Completing the square for HeH₅⁶⁺ as a square umbrella

Nucleus 1 (charge 1) is at (0,0,0); nuclei 2–5 (charge 1) are at height z = −0.6, 1.05 from the z axis, at azimuths 0°, 90°, 180° and 270°; nucleus 6 (charge 2) is at (0,0,1.2). They are held fixed. An electron in ℝ³, at distances r₁, …, r₆ from them, has H = −½Δ − 1/r₁ − … − 1/r₅ − 2/r₆ in atomic units. We bound its ground energy E from below by an inequality that holds point by point.

Bounds are rounded outwards (lower ones down, upper ones up). Gaps, and the percentages of them closed, come from the printed numbers.

For any real vector field F, ‖∇ψ + Fψ‖² ≥ 0 shows that E is at least the infimum of W = V + ½div F − ½|F|², V being H's potential. With unit vectors uᵢ pointing away from the nuclei, div uᵢ = 2/rᵢ. So F = u₁ + u₂ + u₃ + u₄ + u₅ + 2u₆ cancels V exactly, but reaches |F| = 7 far away and proves only E ≥ −24.5.

The point group C₄v makes the sites within {2–5} equivalent. The distances are
site | to 1 | to 2 | to 3 | to 4 | to 5 | to 6
1 | 0 | 1.21 | 1.21 | 1.21 | 1.21 | 1.2
2 | 1.21 | 0 | 1.48 | 2.1 | 1.48 | 2.08
6 | 1.2 | 2.08 | 2.08 | 2.08 | 2.08 | 0

Keep those cusps but let F = Σ fᵢuᵢ weaken with tᵢ = rᵢ/(rᵢ + 1.2). Then V + ½div F = Σ [(fᵢ − Zᵢ)/rᵢ + ½uᵢ·∇fᵢ], Zᵢ being the charges. Tuning the coefficients, and then searching among round ones nearby, gives
f₁ = 1 − 1.9t₁ − 1.1t₁² + 0.2t₁(t₂+t₃+t₄+t₅) + 2.1t₁t₆,
f₂ = 1 − 1.8t₂ − 2.3t₂² + 1.9t₂(t₃+t₅) − t₂t₄ + 0.6t₂t₆,
f₆ = 2 − 2.5t₆ − 3.2t₆² + 0.4t₆t₁ + t₆(t₂+t₃+t₄+t₅),
and the others by symmetry. Far away every t is 1, so Σ fᵢ = 0.9 + 4×0.3 + 0.7 = 2.8 and W = −3.92. At some nearer points, in floating point, with W from the two rounded columns before it:
point | all tᵢ | all fᵢ | V + ½div F | ½F² | W
centroid | 0.14 0.48 0.48 0.48 0.48 0.54 | 0.92 0.40 0.40 0.40 0.40 0.80 | −4.748 | 0.659 | −5.407
midway 1–6 | 0.33 0.57 0.57 0.57 0.57 0.33 | 0.63 0.25 0.25 0.25 0.25 1.62 | −4.682 | 0.027 | −4.709
midway 1–2 | 0.34 0.34 0.50 0.57 0.50 0.57 | 0.77 0.70 0.30 0.31 0.30 0.70 | −4.635 | 0.489 | −5.124
midway 2–3 | 0.44 0.38 0.38 0.58 0.58 0.62 | 0.69 0.60 0.60 0.24 0.24 0.53 | −4.206 | 1.096 | −5.302
midway 2–6 | 0.34 0.46 0.55 0.60 0.55 0.46 | 0.71 0.49 0.27 0.23 0.27 1.22 | −4.379 | 0.970 | −5.349
At a nucleus W stays finite, but can depend on the direction of approach: −5.27 ± 0.13 at 1, −4.71 ± 0.63 at 2 and −4.91 ± 0.52 at 6. The lowest value that a search finds is −5.473, at the distances 1.3, 2.3, 2.3, 2.0, 2.0, 0.49 from the nuclei. Points prove nothing between them, so interval arithmetic covers space, up to symmetry, with about 30000 boxes, and proves W ≥ −5.48 in all of them and beyond. Hence E ≥ −5.48.

W is concave in the coefficients, so tuning them is a convex problem. The proved floors below come from unrounded coefficients, tuned with a penalty on their size and a margin far away to spare boxes; the last column is the optimum without those, on sample points and uncertified. If ten million boxes give no proof, the penalty is raised, and the table counts only the last try. Gaps are measured from the top of −5.2649 ≤ E ≤ −5.2588, which 16 Sturmian shells give in 1.8 s.
terms in fᵢ | coefficients | E ≥ | gap/(−E) | boxes | time | optimum
tᵢ | 3 | −7.74 | 47% | 2000 | 0.2 s | −7.71
up to tᵢ² | 6 | −5.98 | 14% | 200000 | 0.5 s | −5.95
up to tᵢ⁴ | 12 | −5.74 | 9.2% | 800000 | 1.3 s | −5.72
up to tᵢ², tᵢtⱼ | 14 | −5.41 | 2.9% | 300000 | 2.0 s | −5.40
up to tᵢ³, tᵢtⱼ | 17 | −5.353 | 1.8% | 1000000 | 5.4 s | −5.351
up to tᵢ⁴, tᵢtⱼ, tᵢ²tⱼ, tᵢtⱼ² | 36 | −5.306 | 0.90% | 2000000 | 7.3 s | −5.274

From the optimum −5.95, two more powers of tᵢ close 33% of the gap, and the products tᵢtⱼ instead close 80%. Leaving out one product and its symmetric partners lowers the optimum −5.40 to −5.46 for t₁t₆ (1.2 apart) and −5.43 for t₂t₆ (2.08 apart), but widens the fourth row's optimal gap by under a fifth for t₁t₂ (1.21 apart), t₂t₃ (1.48 apart) or t₂t₄ (2.1 apart).